The best order of 7 unequal ions in a linear harmonic trap

7 classical particles move on the x axis: 6 of kind A (charge q = 1, trap energy 0.5x²) and 1 of kind B (charge q = 2, trap energy x²). A pair at distance r adds qq′/r. Find the order in the ground state, and enclose its energy E₀.

Bounds, including the cost of other orders, are rounded outwards (lower ones down, upper ones up) after allowing for numerical error, which can move even a round value, and the closest rival's energy is rounded down and its slack up. Percentages come from the printed bounds.

Clusters first. Write each trap energy as kx²/2. The k total 8, so Lagrange's identity bounds the trap energy below by Σ_pairs kk′r²/16, and each pair can be minimized alone.
pair | number | energy | best r | minimum
AA | 15 | (1/16)r² + 1/r | 2 | 0.7500
AB | 6 | (1/8)r² + 2/r | 2 | 1.5000
So E₀ ≥ 20.24. The sum of a triple's three such pair energies has the minimum (certified as below) AAA 2.510 (×20), ABA 4.089 (×15). Each pair lies in 5 triples, and dividing the total by 5 gives E₀ ≥ 22.30. The 35 clusters of 4, divided by 10, give 24.01. The 21 clusters of 5, divided by 10, give 25.31.

In a fixed order each pair energy is convex in x′ − x, so it lies above its tangent at trial positions, a constant force qq′/r². The particles then decouple. With G the net force on one from the others, minimizing kx²/2 − Gx gives E ≥ E_trial − Σ (kx − G)²/(2k) for that whole order. Take AAABAAA at −2.42, −1.59, −0.87, 0, 0.87, 1.59, 2.42. For each later particle, a row gives the distance, the pair energy and the force on that particle.
A₁ | 0.83, 1.20482, 1.4516 | 1.55, 0.64516, 0.4162 | 2.42, 0.82645, 0.3415 | 3.29, 0.30395, 0.0924 | 4.01, 0.24938, 0.0622 | 4.84, 0.20661, 0.0427
A₂ | 0.72, 1.38889, 1.929 | 1.59, 1.25786, 0.7911 | 2.46, 0.4065, 0.1652 | 3.18, 0.31447, 0.0989 | 4.01, 0.24938, 0.0622
A₃ | 0.87, 2.29885, 2.6424 | 1.74, 0.57471, 0.3303 | 2.46, 0.4065, 0.1652 | 3.29, 0.30395, 0.0924
B₄ | 0.87, 2.29885, 2.6424 | 1.59, 1.25786, 0.7911 | 2.42, 0.82645, 0.3415
A₅ | 0.72, 1.38889, 1.929 | 1.55, 0.64516, 0.4162
A₆ | 0.83, 1.20482, 1.4516
particle | G | kx | slack
A₁ | −2.4066 | −2.42 | 9.0×10⁻⁵
A₂ | −1.5948 | −1.59 | 1.2×10⁻⁵
A₃ | −0.8851 | −0.87 | 0.00011
B₄ | 0 | 0 | 0
A₅ | 0.8851 | 0.87 | 0.00011
A₆ | 1.5948 | 1.59 | 1.2×10⁻⁵
A₇ | 2.4066 | 2.42 | 9.0×10⁻⁵
The rows' pair energies sum to 3.43637 + 3.6171 + 3.58401 + 4.38316 + 2.03405 + 1.20482, and the trap adds 9.14140. The minimum for AAABAAA is therefore in [27.40048, 27.40091].

trial for AAABAAA | lower | upper | gap/E₀
equal spacing 0.8 from −2.4, matched to the equilibrium | 26.1 | 27.5 | 5.1%
equilibrium rounded to 0.1 | 27.26 | 27.42 | 0.58%
equilibrium rounded to 0.01 | 27.40048 | 27.40091 | 0.0016%
equilibrium rounded to 0.001 | 27.400849 | 27.400864 | 5.5×10⁻⁵%
Measured from the final upper bound, the cluster bounds leave 26%, 19%, 12% and 7.6%.

The closest rival, AAAABAA, taken at −2.43, −1.61, −0.91, −0.23, 0.62, 1.55, 2.39, has the unbalanced forces −0.0178, −0.0335, 0.1096, −0.1051, 0.0489, −0.0107, 0.0087, so it can't go below its energy less its slack, 27.4483 − 0.0130 = 27.4353. Certifying all 4 orders (up to reflection) at their equilibria, in interval arithmetic, took under 0.01 s.
rank | order | spacings | E, at least
1 | AAABAAA | 0.83, 0.72, 0.87, 0.87, 0.72, 0.83 | 27.400862
2 | AAAABAA | 0.82, 0.71, 0.67, 0.86, 0.93, 0.84 | 27.4477
3 | AAAAABA | 0.82, 0.70, 0.66, 0.66, 0.88, 1.08 | 27.599
4 | AAAAAAB | 0.82, 0.70, 0.65, 0.65, 0.67, 0.94 | 27.905
The first equilibrium's energy is at most 27.400863. So 27.400862 ≤ E₀ ≤ 27.400863, and the ground state is AAABAAA. Any inequivalent order costs at least 0.046 more, about 0.17% of E₀.